Eight impenetrable particles of unequal masses

Point particles of masses 1, 1, 4, 2, 2, 1, 4 and 2 keep that order in a hard box of length 1. H = −Σ(1/mᵢ)∂ᵢ², and ψ vanishes at every contact, so this is a billiard in an 8-simplex. Bound its ground energy E, in units of π².

Bounds are rounded outwards (lower ones down, upper ones up). Percentages come from the printed bounds.

Equal masses m are free fermions with E = 204/m, and adding mass lowers E, so 51 ≤ E ≤ 204.

Let s₀, …, s₈ be the gaps. Their product φ is positive, and its local energy Hφ/φ, whose minimum is a lower bound (Barta), is 2/(s₀s₁) + 2/(s₁s₂) + 1/(2s₂s₃) + 1/(s₃s₄) + 1/(s₄s₅) + 2/(s₅s₆) + 1/(2s₆s₇) + 1/(s₇s₈). Apply AM–GM with the weights (8, 7, 3, 6, 4, 8, 2, 7)/45. The resulting monomial is least at s = (8, 15, 10, 9, 10, 12, 10, 9, 7)/90, so π²E ≥ 8×45³/(7¹⁴·8³⁰·9¹⁸·10³⁰·12²¹·14⁷·15¹⁵)^(1/45), or E ≥ 76.05.

Dropping the kinetic energy of every (k + 1)-th particle turns it into a wall that may stand anywhere. A block between walls costs e/length², and by Hölder the blocks together cost at least (Σ∛e)³. Unequal blocks are triangles and tetrahedra, certified by finite elements. Their e and all cube roots are rounded down.

k | frozen particles | blocks' masses and e | cost
1 | 1, 3, 5, 7 | (1) 1; (2) 1/2; (1) 1; (2) 1/2 | (1 + 0.793 + 1 + 0.793)³ ≥ 46.11
1 | 2, 4, 6, 8 | (1) 1; (4) 1/4; (2) 1/2; (4) 1/4 | (1 + 0.629 + 0.793 + 0.629)³ ≥ 28.40
2 | 1, 4, 7 | (1, 4) 2.812; (2, 1) 3.643; (2) 1/2 | (1.411 + 1.538 + 0.793)³ ≥ 52.39
2 | 2, 5, 8 | (1) 1; (4, 2) 1.821; (1, 4) 2.812 | (1 + 1.221 + 1.411)³ ≥ 47.91
2 | 3, 6 | (1, 1) 5; (2, 2) 5/2; (4, 2) 1.821 | (1.709 + 1.357 + 1.221)³ ≥ 78.78
3 | 1, 5 | (1, 4, 2) 7.895; (1, 4, 2) 7.895 | (1.991 + 1.991)³ ≥ 63.13
3 | 2, 6 | (1) 1; (4, 2, 2) 5.629; (4, 2) 1.821 | (1 + 1.778 + 1.221)³ ≥ 63.95
3 | 3, 7 | (1, 1) 5; (2, 2, 1) 9.163; (2) 1/2 | (1.709 + 2.092 + 0.793)³ ≥ 96.95
3 | 4, 8 | (1, 1, 4) 9.474; (2, 1, 4) 7.369 | (2.115 + 1.945)³ ≥ 66.92

Each particle moves in k of its k + 1 rows, so E ≥ 46.11 + 28.40 ≥ 74.51, E ≥ (52.39 + 47.91 + 78.78)/2 ≥ 89.54 and E ≥ (63.13 + 63.95 + 96.95 + 66.92)/3 ≥ 96.98. From above, try Πsᵃ, with a power a for each gap.

gap | adjacent Σ1/m | a | Σ(1/m)/(2a − 1) | mean s
s₀ | 1 | 3/2 | 1/2 | 4/35.5 = 0.113
s₁ | 1 + 1 = 2 | 7/4 | 4/5 | 4.5/35.5 = 0.127
s₂ | 1 + 1/4 = 5/4 | 3/2 | 5/8 | 4/35.5 = 0.113
s₃ | 1/4 + 1/2 = 3/4 | 5/4 | 1/2 | 3.5/35.5 = 0.099
s₄ | 1/2 + 1/2 = 1 | 3/2 | 1/2 | 4/35.5 = 0.113
s₅ | 1/2 + 1 = 3/2 | 7/4 | 3/5 | 4.5/35.5 = 0.127
s₆ | 1 + 1/4 = 5/4 | 3/2 | 5/8 | 4/35.5 = 0.113
s₇ | 1/4 + 1/2 = 3/4 | 5/4 | 1/2 | 3.5/35.5 = 0.099
s₈ | 1/2 | 5/4 | 1/3 | 3.5/35.5 = 0.099

With Σ(2a + 1) = 35.5 and the fourth column's sum, Dirichlet's integral gives π²E ≤ 34.5×33.5×(299/60)/4. A polynomial factor improves on it:

degree | terms | E ≤ | excess over 96.98 | time
0 | 1 | 145.9 | 50% | 7 ms
1 | 9 | 144.3 | 49% | 7 ms
2 | 45 | 133.1 | 37% | 10 ms
3 | 165 | 130.3 | 34% | 50 ms

So 96.98 ≤ E ≤ 130.3, where the lower bound is that of k = 3. The last trial state has the mean gaps (0.109, 0.137, 0.118, 0.100, 0.110, 0.126, 0.116, 0.098, 0.086).